Adding strictly correlated atoms to 7 sites of a face-centred cubic lattice

A finite lattice model has any number of atoms, at most one per site. With coordinates in units of 1/√2, the sites are A (2,1,0), B (1,2,0), C (0,3,0), D (2,0,1), E (1,1,1), F (2,2,1), G (3,3,1). The soft-core pair energy 100/(1 + r⁶/8) is rounded to w = 89, 50, 23, 11, 6, 2 at squared distances r² = 1, 2, 3, 4, 5, 7. For 0 ≤ x ≤ 0.9 the mean occupations are ρ = A 0.6, B 0.1 + x, C 0.4, D 0.4, E 0.6, F x, G x. A plan is a mixture of configurations (lists of occupied sites) with these means, and V(x) is the least mean repulsion of any plan.

The pair energies are
   B  C  D  E  F  G
A 89 11 89 89 89 23
B    89 23 89 89 23
C        2 23 23  6
D          89 50  6
E             89 11
F                89

Lower bounds. For a potential u on the sites, let c be the least of repulsion minus summed u over the 128 configurations. Averaging over a plan gives V(x) ≥ c + Σ u_i ρ_i(x), a line of slope u_B + u_F + u_G. Each u below is optimal at the stated x, and a configuration that attains c is in brackets.
1. At x = 0, u = (100, 55, 34, 91, 112, 73, 12) has c = 102 − 225 = −123 (ACD) and Σuρ = 182.7 + 140x, so V ≥ 59.7 + 140x.
2. At x = 0.9, u = (290, 347, 120, 168, 278, 356, 146) has c = 570 − 1307 = −737 (ABDFG) and Σuρ = 490.7 + 849x, so V ≥ −246.3 + 849x.
3. Lines 1 and 2 cross at x ≈ 0.43, where u = (184, 184, 40, 79, 184, 184, 40) has c = 267 − 552 = −285 (ABE) and Σuρ = 286.8 + 408x, so V ≥ 1.8 + 408x.
4. Lines 1 and 3 cross at x ≈ 0.22, where u = (144, 121, 34, 96, 144, 144, 34) has c = 123 − 322 = −199 (ACE) and Σuρ = 236.9 + 299x, so V ≥ 37.9 + 299x.
5. Lines 2 and 3 cross at x ≈ 0.56, where u = (218, 275, 114, 113, 218, 279, 118) has c = 324 − 829 = −505 (ABEG) and Σuρ = 379.9 + 672x, so V ≥ −125.1 + 672x.
6. Lines 1 and 4 cross at x ≈ 0.14, where u = (112, 72, 34, 86, 112, 90, 29) has c = 123 − 258 = −135 (ACE) and Σuρ = 189.6 + 191x, so V ≥ 54.6 + 191x.
7. Lines 3 and 4 cross at x ≈ 0.33, where u = (184, 184, 40, 107, 178, 150, 40) has c = 267 − 546 = −279 (ABE) and Σuρ = 294.4 + 374x, so V ≥ 15.4 + 374x.
8. Lines 3 and 5 cross at x ≈ 0.48, where u = (218, 218, 57, 113, 218, 218, 57) has c = 324 − 711 = −387 (ABEG) and Σuρ = 351.4 + 493x, so V ≥ −35.6 + 493x.
9. Lines 2 and 5 cross at x ≈ 0.68, where u = (268, 330, 120, 157, 267, 334, 124) has c = 534 − 1199 = −665 (ABEF) and Σuρ = 464.8 + 788x, so V ≥ −200.2 + 788x.
10. Lines 4 and 6 cross at x ≈ 0.15, where u = (139, 121, 34, 91, 139, 139, 29) has c = 123 − 312 = −189 (ACE) and Σuρ = 228.9 + 289x, so V ≥ 39.9 + 289x.
11. Lines 3 and 8 cross at x = 0.44, where u = (201, 201, 40, 96, 201, 201, 57) has c = 324 − 660 = −336 (ABEG) and Σuρ = 315.7 + 459x, so V ≥ −20.3 + 459x.
12. Lines 5 and 9 cross at x ≈ 0.65, where u = (219, 281, 120, 108, 218, 285, 124) has c = 324 − 842 = −518 (ABEG) and Σuρ = 381.5 + 690x, so V ≥ −136.5 + 690x.
13. Lines 2 and 9 cross at x ≈ 0.76, where u = (273, 330, 120, 157, 267, 339, 129) has c = 534 − 1209 = −675 (ABEF) and Σuρ = 467.8 + 798x, so V ≥ −207.2 + 798x.

Upper bounds. At both ends, and wherever the highest line changes, a plan attains it:
x = 0: 0.5 AE + 0.2 CD + 0.1 AC + 0.1 BD + 0.1 CDE costs 0.5·89 + 0.2·2 + 0.1·11 + 0.1·23 + 0.1·114 = 59.7.
Lines 1 and 6, x = 5.1/51 = 0.1: 0.4 AE + 0.2 ACE + 0.2 BD + 0.1 CDF + 0.1 CDG costs 0.4·89 + 0.2·123 + 0.2·23 + 0.1·75 + 0.1·14 = 73.7.
Lines 6 and 10, x = 14.7/98 = 0.15: 0.35 AE + 0.25 ACE + 0.15 BDG + 0.15 CDF + 0.1 BD costs 0.35·89 + 0.25·123 + 0.15·52 + 0.15·75 + 0.1·23 = 83.25.
Lines 10 and 4, x = 2/10 = 0.2: 0.3 ACE + 0.3 AE + 0.2 BDG + 0.1 BDF + 0.1 CDF costs 0.3·123 + 0.3·89 + 0.2·52 + 0.1·162 + 0.1·75 = 97.7.
Lines 4 and 7, x = 22.5/75 = 0.3: 0.4 ACE + 0.3 BDF + 0.2 AEG + 0.1 BDG costs 0.4·123 + 0.3·162 + 0.2·123 + 0.1·52 = 127.6.
Lines 7 and 3, x = 13.6/34 = 0.4: 0.4 BDF + 0.3 ACEG + 0.1 ABE + 0.1 ACE + 0.1 AEG costs 0.4·162 + 0.3·163 + 0.1·267 + 0.1·123 + 0.1·123 = 165.
Lines 3 and 11, x = 22.1/51 = 13/30: 0.4 ACEG + 0.4 BDF + 2/15 ABE + 1/30 AEF + 1/30 AEG costs 0.4·163 + 0.4·162 + (2/15)·267 + (1/30)·267 + (1/30)·123 = 178.6.
Lines 11 and 8, x = 15.3/34 = 0.45: 0.4 ACEG + 0.4 BDF + 0.1 ABE + 0.05 ABEG + 0.05 AEF costs 0.4·163 + 0.4·162 + 0.1·267 + 0.05·324 + 0.05·267 = 186.25.
Lines 8 and 5, x = 89.5/179 = 0.5: 0.4 BDF + 0.3 ACEG + 0.2 ABEG + 0.1 ACEF costs 0.4·162 + 0.3·163 + 0.2·324 + 0.1·324 = 210.9.
Lines 5 and 12, x = 11.4/18 = 19/30: 1/3 ABEG + 4/15 BDFG + 7/30 ACEF + 2/15 BCDF + 1/30 ACEG costs (1/3)·324 + (4/15)·280 + (7/30)·324 + (2/15)·276 + (1/30)·163 = 300.5.
Lines 12 and 9, x = 63.7/98 = 0.65: 0.35 ABEG + 0.25 ACEF + 0.25 BDFG + 0.1 BCDF + 0.05 BCDFG costs 0.35·324 + 0.25·324 + 0.25·280 + 0.1·276 + 0.05·400 = 312.
Lines 9 and 13, x = 7/10 = 0.7: 0.3 ABEG + 0.2 ACEF + 0.2 BCDFG + 0.2 BDFG + 0.1 ABEF costs 0.3·324 + 0.2·324 + 0.2·400 + 0.2·280 + 0.1·534 = 351.4.
Lines 13 and 2, x = 39.1/51 = 23/30: 4/15 BCDFG + 7/30 ABEF + 7/30 ABEG + 2/15 ACEFG + 2/15 BDFG costs (4/15)·400 + (7/30)·534 + (7/30)·324 + (2/15)·453 + (2/15)·280 = 404.6.
x = 0.9: 0.4 ABEFG + 0.4 BCDFG + 0.1 ABEF + 0.1 ABEG costs 0.4·680 + 0.4·400 + 0.1·534 + 0.1·324 = 517.8.
Mixing neighbouring plans attains it in between, so V is exact throughout. Its greatest sag below its end-to-end chord is 103.3, and relative to that the largest gap was 56% with 2 lines, 21% with 3 or 4, 4.2% with 5 to 8 and 0.54% with 9 to 12.

At a kink two potentials are optimal, so their difference stops a combination of counts n from fluctuating:
x | slope | in every optimal plan
0.1 | 140 → 191 | 17n(BFG) + 12n(A) − 5n(D) = 12, and also n(ABFG) = 1
0.15 | 191 → 289 | 49n(BF) + 27n(AE) + 5n(D) = 54, and also n(ABF) = 1
0.2 | 289 → 299 | n(ADEFG) = 2
0.3 | 299 → 374 | 63n(B) + 40n(A) + 34n(E) + 11n(D) + 6n(CFG) = 80, and also n(AB) = 1
0.4 | 374 → 408 | 17n(F) + 3n(E) − 14n(D) = 3, and also n(EF) = 1
13/30 | 408 → 459 | n(ABDEFG) = 3
0.45 | 459 → 493 | n(ABCDEF) = 3
0.5 | 493 → 672 | 61n(FG) + 57n(BC) = 118
19/30 | 672 → 690 | 6n(BCFG) + n(A) − 5n(D) = 13, and also n(ABCFG) = 3
0.65 | 690 → 788 | n(ABDEF) = 3
0.7 | 788 → 798 | n(AFG) = 2
23/30 | 798 → 849 | 17n(ABFG) + 11n(DE) = 62
For any bias b between 493 and 672, V(x) − bx is least at x = 0.5. Of the slope's overall rise of 709, the kinks where the total number is sharp carry 75 at x = 0.3 (three atoms) and 18 at x = 19/30 (four atoms).